Building a superpotential for a sum of two powers in two dimensions, one function at a time

In the continuum in two dimensions, H = −∇² + V(r) (ħ = 1, mass ½), with V(r) = r − 15/√r. Bound the lowest level E with m = 0 and with |m| = 2 by factorizing H. Errors are relative to the kinetic energy.

Bounds are rounded outwards (lower ones down, upper ones up). Errors come from the printed numbers, unless stated otherwise.

For m = 0 and any φ(r), let A = d/dr − 1/(2r) + φ. On reduced radial functions H = A†A + L, where L = V + φ′ + φ/r − φ², so E ≥ inf L (Barta), as A†A ≥ 0. If the solution of Au = 0 has a finite norm and energy, it gives the upper bound ⟨L⟩. Maximizing inf L is a convex problem. Of 33 candidate terms, each step adds the one that does best and can be rounded and proved in interval arithmetic, with near ties going to the shorter formula. A few of the others, picked by rank, are compared with it, using unrounded and uncertified optima. The tables give each step's bounds, L at a few radii, and the time to round and prove the lower bound. Errors are measured from the middle of the node count's interval.

1. Alone, a constant leaves an error of 49%. Using 1/(1 + r) instead would make it 1.6 times as large, and using e^(−r) instead would make it 1.7 times as large. With φ = 3, L = 3/r − 15/√r − 9 + r ≥ −27.6, tightest at r ≈ 0.16. Here u = √r exp(−3r).
2. Adding 1/(0.2 + r) removes 90% of the error. That gain would be 92% as large with e^(−5r), 29% with √r and under 1% with 1/√r. With φ = 4.06 − 0.536/(0.2 + r), L = 4.06/r − 15/√r − 16.4836 + r − 0.536/(r(0.2 + r)) + 4.35232/(0.2 + r) + 0.248704/(0.2 + r)² ≥ −23.95, tightest at r ≈ 0.065 and 0.38. Here u = √r (0.2 + r)^(0.536) exp(−4.06r).
3. Adding e^(−5r) removes 38% of the error. That gain would be 80% as large with r/(0.01 + r²), 15% with 1/r^(1/4) and 2.5% with 1/√r. With φ = 4.5 − 0.9/(0.2 + r) + 1.23e^(−5r), L = 4.5/r − 15/√r − 20.25 + r − 0.9/(r(0.2 + r)) + 8.1/(0.2 + r) + 0.09/(0.2 + r)² + 1.23e^(−5r)/r − 17.22e^(−5r) + 2.214e^(−5r)/(0.2 + r) − 1.5129e^(−10r) ≥ −23.8, tightest at r ≈ 0.27 and 0.92.

A validated node count gives −23.56031 < E < −23.56030, with a kinetic energy near 8.18.
step | lower | error | upper | error | L(0.02) | L(0.12) | L(0.28) | L(0.53) | L(1) | time
1 | −27.6 | 49% | −23.22 | 4.2% | 34.95 | −27.18 | −26.35 | −23.41 | −20.00 | 6 ms
2 | −23.95 | 4.8% | −23.550 | 0.13% | −16.43 | −23.76 | −23.89 | −23.85 | −23.07 | 30 ms
3 | −23.8 | 2.9% | −23.5543 | 0.073% | −19.23 | −23.66 | −23.79 | −23.74 | −23.78 | 50 ms

Refitting without one term multiplies the final unrounded error by 10 (a constant), 3.0 (1/(0.2 + r)) and 1.7 (e^(−5r)). At step 2 the dual optimum (uncertified), the lowest-energy distribution that these terms can't rule out, puts probabilities 0.24 and 0.76 at r ≈ 0.0645 and 0.381. Its ⟨r⟩ ≈ 0.305 and ⟨V⟩ ≈ −32.3 compare with the true 0.322 and −31.7.

For |m| = 2, L = V + φ′ + 5φ/r − φ².

1. Alone, √(5 + r) leaves an error of 8.7%. Using a constant instead would make it 1.5 times as large, and using 1/(5 + r) instead would make it 2.4 times as large. With φ = 0.8√(5 + r), L = −15/√r − 3.2 + 0.36r + 4√(5 + r)/r + 0.4/√(5 + r) ≥ −8.01, tightest at r ≈ 1.3. Here u = r^(5/2) exp(−8(5 + r)^(3/2)/15).
2. Adding e^(−r) removes 95% of the error. That gain would be 99% as large with r/√(4 + r²). With φ = 0.896√(5 + r) − 1.118e^(−r), L = −15/√r − 4.01408 + 0.197184r + 4.48√(5 + r)/r + 0.448/√(5 + r) + 2.003456√(5 + r)e^(−r) − 5.59e^(−r)/r + 1.118e^(−r) − 1.249924e^(−2r) ≥ −7.681, tightest at r ≈ 0.67 and 1.6. Here u = r^(5/2) exp(−224(5 + r)^(3/2)/375 − 1.118e^(−r)).
3. Adding 1/(1 + r) removes 61% of the error. That gain would be 86% as large with r e^(−0.25r²). With φ = √(5 + r) − 0.31e^(−r) − 1.099/(1 + r), L = −15/√r − 5 + 5√(5 + r)/r + 2.198√(5 + r)/(1 + r) + 0.5/√(5 + r) − 5.495/(r(1 + r)) − 0.108801/(1 + r)² + 0.62√(5 + r)e^(−r) − 1.55e^(−r)/r + 0.31e^(−r) − 0.68138e^(−r)/(1 + r) − 0.0961e^(−2r) ≥ −7.6696, tightest at r ≈ 0.79 and 1.7.

A validated node count gives −7.6622832 < E < −7.6622831, with a kinetic energy near 4.00.
step | lower | error | upper | error | L(0.4) | L(0.92) | L(1.4) | L(2) | L(3) | time
1 | −8.01 | 8.7% | −7.629 | 0.83% | −3.36 | −7.76 | −7.99 | −7.64 | −6.87 | 10 ms
2 | −7.681 | 0.47% | −7.66190 | 0.0096% | −7.492 | −7.671 | −7.678 | −7.663 | −7.459 | 40 ms
3 | −7.6696 | 0.18% | −7.662230 | 0.0013% | −7.468 | −7.6680 | −7.6676 | −7.6661 | −7.6116 | 60 ms

At step 2 the dual optimum (uncertified), the lowest-energy distribution that these terms can't rule out, puts probabilities 0.19 and 0.81 at r ≈ 0.669 and 1.61. Its ⟨r⟩ ≈ 1.43 and ⟨V⟩ ≈ −11.6 compare with the true 1.45 and −11.7.

These factorizations alone put the excitation energy between 15.88 and 16.14.